Spin-1 Ising chain, with J₁, J₂, K₁, D and h

An infinite chain has spins S = 0 or ±1. The energy is the sum over i of w = J₁Sᵢ₋₁Sᵢ + J₂Sᵢ₋₂Sᵢ + K₁Sᵢ₋₁²Sᵢ² + DSᵢ² − hSᵢ. Bound the least energy per site, E₀, over all sequences, for (J₁, J₂, K₁, D, h) = (1, 2, −2, 2, 2), (1, 1, −2, −2, 3) and (4, −2, 2, 3, 10).

A sequence is a walk v → v′ on 9 states, the last two symbols, and w(x) is the cost of appending x. For any function u, u(v′) − u(v) telescopes, so E₀ ≥ min [w + u(v′) − u(v)] over all steps. Any cycle's mean cost is an upper bound, and the best u reaches the minimum mean cycle.

For (1, 2, −2, 2, 2), no step is cheaper than appending + to −−, so E₀ ≥ −1 − 2 − 2 + 2 − 2 = −5. Howard's policy iteration chooses one step p from each state, at first the cheapest. It keeps the best cycle, reroutes the states that miss it, and solves u(v) = w − (cycle mean) + u(v′) along p. The next round takes the steps of least w + u(v′). The table gives each round's p, after rerouting, and its u.

v | w(+) | w(0) | w(−) | p₁ | u₁ | p₂ | u₂
++ | 1 | 0 | −1 | − | 0 | − | 0
+0 | 2 | 0 | 2 | 0 | 4 | − | 2
+− | −1 | 0 | 1 | + | −2/3 | − | −1
0+ | −1 | 0 | 1 | + | 2/3 | + | 1
00 | 0 | 0 | 4 | + | 7/3 | + | 3
0− | −3 | 0 | 3 | + | −8/3 | + | −2
−+ | −3 | 0 | 3 | + | −4/3 | + | −1
−0 | −2 | 0 | 6 | + | 1/3 | + | 1
−− | −5 | 0 | 5 | + | −14/3 | + | −4

Gaps are relative to the full range of the energy per site, from the minimum to the maximum mean cycle, 7.
Round 1: repeating (−++) gives E₀ ≤ −5/3. The worst step, +0 → 0−, gives E₀ ≥ 2 − 8/3 − 4 = −14/3, a gap of 43%.
Round 2: repeating (−−++) gives E₀ ≤ −2. Take u = u₂. Then no excess Δ = w + u(v′) − u(v) + 2 is negative:

v | u | Δ(+) | Δ(0) | Δ(−)
++ | 0 | 3 | 4 | 0
+0 | 2 | 3 | 3 | 0
+− | −1 | 1 | 4 | 0
0+ | 1 | 0 | 3 | 1
00 | 3 | 0 | 2 | 1
0− | −2 | 0 | 5 | 3
−+ | −1 | 0 | 5 | 5
−0 | 1 | 0 | 4 | 5
−− | −4 | 0 | 7 | 7

Δ vanishes along −− → −+ → ++ → +− → −−, which repeats (++−−), so E₀ = K₁ + D − J₂ = −2. No other cycle ties. A cheapest fault, …(++−−) ++−++−− (++−−)…, pays 1 on +− → −+. Now vary h ≥ 0 alone. As E₀ is concave, certificates at the crossings and limits (not shown) prove the whole table.

a ground state | E₀ | range
(++−−) | −2 | 0 ≤ h ≤ 3
(++−) | (−3 − h)/3 | 3 ≤ h ≤ 6
(+) | 3 − h | h ≥ 6

For (1, 1, −2, −2, 3), no step is cheaper than appending + to −−, so E₀ ≥ −1 − 1 − 2 − 2 − 3 = −9.

v | w(+) | w(0) | w(−) | p₁ | u₁ | p₂ | u₂
++ | −5 | 0 | −3 | + | 0 | − | 0
+0 | −4 | 0 | 0 | + | 0 | + | 4/3
+− | −7 | 0 | −1 | + | −4 | + | −8/3
0+ | −6 | 0 | −2 | + | −1 | + | −1/3
00 | −5 | 0 | 1 | + | −1 | + | 1/3
0− | −8 | 0 | 0 | + | −5 | + | −11/3
−+ | −7 | 0 | −1 | + | −2 | + | −4/3
−0 | −6 | 0 | 2 | + | −2 | + | −2/3
−− | −9 | 0 | 1 | + | −6 | + | −14/3

Gaps are relative to the full range, 20/3.
Round 1: repeating (+) gives E₀ ≤ −5. The worst step, ++ → +−, gives E₀ ≥ −3 − 4 = −7, a gap of 30%.
Round 2: repeating (−++) gives E₀ ≤ −17/3. Take u = u₂. Then no excess Δ = w + u(v′) − u(v) + 17/3 is negative:

v | u | Δ(+) | Δ(0) | Δ(−)
++ | 0 | 2/3 | 7 | 0
+0 | 4/3 | 0 | 14/3 | 2/3
+− | −8/3 | 0 | 23/3 | 8/3
0+ | −1/3 | 0 | 22/3 | 4/3
00 | 1/3 | 0 | 17/3 | 8/3
0− | −11/3 | 0 | 26/3 | 14/3
−+ | −4/3 | 0 | 25/3 | 10/3
−0 | −2/3 | 0 | 20/3 | 14/3
−− | −14/3 | 0 | 29/3 | 20/3

Δ vanishes along +− → −+ → ++ → +−, which repeats (++−), so E₀ = (3K₁ + 3D − J₁ − J₂ − h)/3 = −17/3. No other cycle ties. A cheapest fault, …(++−) +++− (++−)…, pays 2/3 on ++ → ++. Now vary h ≥ 0 alone.

a ground state | E₀ | range
(++−−) | −5 | 0 ≤ h ≤ 1
(++−) | (−14 − h)/3 | 1 ≤ h ≤ 4
(+) | −2 − h | h ≥ 4

For (4, −2, 2, 3, 10), no step is cheaper than appending + to +−, so E₀ ≥ −4 − 2 + 2 + 3 − 10 = −11.

v | w(+) | w(0) | w(−) | p₁ | u₁ | p₂ | u₂
++ | −3 | 0 | 13 | + | 0 | 0 | 9/2
+0 | −9 | 0 | 15 | + | −4 | + | 0
+− | −11 | 0 | 21 | + | −9 | + | −2
0+ | −1 | 0 | 11 | + | 2 | 0 | 9/2
00 | −7 | 0 | 13 | + | −2 | + | 2
0− | −9 | 0 | 19 | + | −7 | + | 0
−+ | 1 | 0 | 9 | 0 | −1 | 0 | 9/2
−0 | −5 | 0 | 11 | + | 0 | + | 4
−− | −7 | 0 | 17 | + | −5 | + | 2

Gaps are relative to the full range, 43/2.
Round 1: repeating (+) gives E₀ ≤ −3. The worst step, 0+ → +0, gives E₀ ≥ −4 − 2 = −6, a gap of 14%.
Round 2: repeating (+0) gives E₀ ≤ −9/2. Take u = u₂. Then no excess Δ = w + u(v′) − u(v) + 9/2 is negative:

v | u | Δ(+) | Δ(0) | Δ(−)
++ | 9/2 | 3/2 | 0 | 11
+0 | 0 | 0 | 13/2 | 39/2
+− | −2 | 0 | 21/2 | 59/2
0+ | 9/2 | 7/2 | 0 | 9
00 | 2 | 0 | 9/2 | 31/2
0− | 0 | 0 | 17/2 | 51/2
−+ | 9/2 | 11/2 | 0 | 7
−0 | 4 | 0 | 5/2 | 23/2
−− | 2 | 0 | 13/2 | 43/2

Δ vanishes along +0 → 0+ → +0, which repeats (+0), so E₀ = (J₂ + D − h)/2 = −9/2. No other cycle ties. A cheapest fault, …(+0) ++0 (+0)…, pays 7/2 on 0+ → ++. Now vary J₂ alone.

a ground state | E₀ | range
(+) | J₂ − 1 | J₂ ≤ −5
(+0) | (J₂ − 7)/2 | −5 ≤ J₂ ≤ 7/3
(+00) | −7/3 | 7/3 ≤ J₂ ≤ 35/6
(++−0+0−) | (7 − 4J₂)/7 | 35/6 ≤ J₂ ≤ 28/3
(++−−) | 5 − J₂ | J₂ ≥ 28/3